A moment bootstrap for the attractive Hubbard model on a chain with hexagons and five sites per cell at n = 1

Spin-½ electrons move on an infinite one-dimensional lattice with sites A, B, C, D and E in each cell. Each cell's bonds, with the far end's cell offset in brackets, are of four types:
  α: A–B
  β: A–D, C–A(1)
  γ: A–E
  δ: B–C, D–B(1)
Coordination numbers are 4 for A, 3 for B, 2 for C and D, and 1 for E.

  H = −Σ_bonds t T_ij + Σ_sites (U/2) q_i²,

with T_ij = Σ_σ (c†_iσ c_jσ + h.c.) and q_i = n_i − 1. Here t = 1 and U = −6. There is n = 1 electron per site, and e is the ground-state energy per site. Which families of operators raise the lower bound on e most?

Bounds on e are rounded outwards (lower ones down, upper ones up). Gaps and percentages come from the rounded bounds.

For any operators O_a, the matrix ⟨O_a† O_b⟩ is positive semidefinite. The expectation values (moments) of a ground state averaged over the symmetries of H, particle–hole included, obey this. So the least energy of all symmetric moments that do, and that have the given density, is a lower bound, which a sum of squares certifies. Sites are named by position, so B1 is site B of cell 1. The equations of motion
  [c↑(A1), H] = −[c↑(C0) + c↑(B1) + c↑(D1) + c↑(E1)] − 6(n↓(A1) − ½) c↑(A1),
  [c↑(B1), H] = −[c↑(D0) + c↑(A1) + c↑(C1)] − 6(n↓(B1) − ½) c↑(B1),
  [c↑(C0), H] = −[c↑(B0) + c↑(A1)] − 6(n↓(C0) − ½) c↑(C0)
suggest which O to try.

Positive density matrices on single bonds, kept throughout, give e ≥ −4.3302. At that optimum the amplitudes g = ⟨c†_i↑ c_j↑⟩ around site A have Σg² = 4 × 0.424² ≈ 0.719, above Pauli's limit ⟨n↑⟩(1 − ⟨n↑⟩) = 0.500 × 0.500 ≈ 0.250. Operators are taken from windows: those of radius 0 to 3, counted in bonds, around the site C0 hold 1, 3, 8 and 14 sites. Taking as O every c_i and c†_i in the largest window gives −4.0118. That optimum has Σg² = 3 × 0.2576² + 0.2208² ≈ 0.248. The site is empty, spin up, spin down or doubly occupied with probabilities 0.464, 0.036, 0.036 and 0.464, for which Cauchy–Schwarz allows 0.036(√0.464 + √0.464)² ≈ 0.067, so no state has these moments. Adding b_iσ = (2n_i,−σ − 1)c_iσ gives −3.5928. With windows of radius 0, 1, 2 and 3 this bound is −4.3302, −3.9847, −3.6113 and −3.5928.

Upper bounds come from trial states. Uncorrelated sites, filled at random so as to minimize just the on-site terms, have energy −3. A BCS state (on-site pair amplitudes up to 0.47) gives e ≤ −3.3806. Matrix-product states of bond dimension 16, 40 and 100 give e ≤ −3.4465, −3.4529 and −3.4544. A gap is the distance from a lower bound to −3.4544, relative to the energy −3 + 3.4544 = 0.4544 gained over the uncorrelated sites.

Each round now tries every remaining family and keeps the best. One-site operators fill the window of radius 3, and the others that of radius 2, which has 7 bonds. Here a pair i, j is a bond; l is two bonds from i; S is the spin. Adjoints and all spin components are included. The 3-site ρ is the density matrix of the sites A0 B0 E0 and A0 D0 B1. A ground state also has ⟨[H, O]⟩ = 0, which is tried for number-conserving O of low degree whose equation needs no new moments. Trials above a size limit were skipped. Each entry is the rise of the rounded lower bound, in percent of the distance 0.1384 from −3.5928 to the upper bound, and 0 stands for anything under 0.05.
family | new moments at first | round 1 | round 2 | round 3 | round 4 | round 5 | round 6
{n_i, n_i², S_i, c†_i c_j} | 220 | 0.4 | 0 | 0 | 0 | 0.6 | 0.4
{c_i c_i, c_i c_j} | 70 | 0 | 0 | 0 | 0 | 0 | 0.2
q_i c_j | 142 | 15.9 | 7.3 | 0.8 | 0.4 | 0.2 | not tried
S_i c_j | 164 | 28.1 | kept | kept | kept | kept | kept
c†_i c_j c_j | 137 | 14.0 | 4.6 | 0.2 | 0.3 | 0.9 | kept
S_i S_j | 47 | 0 | 0 | 0 | 0 | 0 | 0
q_i q_j | 25 | 0 | 0 | 0 | 0 | 0 | 0
{c†_i b_j, b†_i b_j} | 270 | 1.8 | 0 | 0 | 0 | 0 | 0.1
S_i b_j | 164 | 22.3 | 16.7 | 8.2 | kept | kept | kept
S_i c_l | 255 | 3.8 | 17.8 | kept | kept | kept | kept
3-site ρ | 76 | 9.4 | 4.6 | 0.1 | 0.1 | 0.9 | 0.8
⟨[H, O]⟩ = 0 | 0 | 0.7 | 4.2 | 4.1 | 2.7 | kept | kept
Once S_i c_j is in, the gain from S_i c_l grows from 3.8% to 17.8%. Once S_i c_j is in, the gain from ⟨[H, O]⟩ = 0 grows from 0.7% to 4.2%. Most of what c†_i c_j c_j offered in round 1 is also supplied by S_i c_j.

In the ladder each row adds to those above it. The last columns are some uncertified means at one optimum. Sums and limits use their unrounded values.
added | moments | largest matrix | seconds for this solve alone | lower bound | gap | q_i² on C and D | T_ij on α | T_ij on β | T_ij on γ | T_ij on δ | Σg² | its Cauchy–Schwarz limit
bonds only | 28 | 4 | <0.1 | −4.3302 | 193% | 0.765 | 1.696 | 1.696 | 1.696 | 1.696 | 0.719 | 0.180
c_i | 44 | 14 | <0.1 | −4.0118 | 123% | 0.918 | 1.030 | 1.030 | 0.883 | 1.099 | 0.248 | 0.067
b_i | 92 | 28 | <0.1 | −3.5928 | 30% | 0.896 | 0.687 | 0.765 | 0.836 | 0.857 | 0.146 | 0.152
S_i c_j | 256 | 42 | <0.1 | −3.5539 | 22% | 0.892 | 0.700 | 0.763 | 0.788 | 0.857 | 0.142 | 0.165
S_i c_l | 636 | 64 | 0.2 | −3.5292 | 16% | 0.886 | 0.702 | 0.749 | 0.726 | 0.841 | 0.134 | 0.160
S_i b_j | 1028 | 78 | 0.5 | −3.5179 | 14% | 0.885 | 0.693 | 0.735 | 0.739 | 0.844 | 0.132 | 0.162
⟨[H, O]⟩ = 0 | 1028 | 78 | 0.6 | −3.5141 | 13% | 0.888 | 0.678 | 0.713 | 0.771 | 0.841 | 0.129 | 0.161
c†_i c_j c_j | 1336 | 92 | 1 | −3.5128 | 13% | 0.882 | 0.686 | 0.729 | 0.776 | 0.855 | 0.134 | 0.165
3-site ρ | 1370 | 92 | 1 | −3.5117 | 13% | 0.877 | 0.684 | 0.743 | 0.767 | 0.865 | 0.135 | 0.166
A spin with four neighbours has Σ_j S_i·S_j ≥ −1.5. In the row 'c_i', site A holds a spin with probability 0.072, which allows −0.108, yet the sum is −0.201. The later rows respect this to 0.01 at that site.

From the bound −3.5117 after round 6, leaving out c_i costs 0.0382; S_i c_j costs 0.0280; b_i costs 0.0167; S_i c_l costs 0.0108; S_i b_j costs 0.0096; ⟨[H, O]⟩ = 0 costs 0.0050; c†_i c_j c_j costs 0.0011; 3-site ρ costs 0.0011.

The gap 0.0573 of the best bound splits among the terms of H by the difference of their uncertified means:
term | coefficient per site | mean in the bound | in the best trial state | part of the gap
q_i² on A | −0.6 | 0.7901 | 0.8188 | −0.0172
q_i² on B | −0.6 | 0.8204 | 0.8455 | −0.0151
q_i² on C and D | −1.2 | 0.8768 | 0.8893 | −0.0150
q_i² on E | −0.6 | 0.9323 | 0.9357 | −0.0020
T_ij on α bonds | −0.2 | 0.6845 | 0.5604 | 0.0248
T_ij on β bonds | −0.4 | 0.7435 | 0.6356 | 0.0432
T_ij on γ bonds | −0.2 | 0.7670 | 0.7694 | −0.0005
T_ij on δ bonds | −0.4 | 0.8652 | 0.7676 | 0.0390
These approximate parts add up to 0.0572.

Result: −3.5117 ≤ e ≤ −3.4544, a gap of 13%. The best mean-field energy found, −3.3806, is too high by 0.0738 to 0.1311.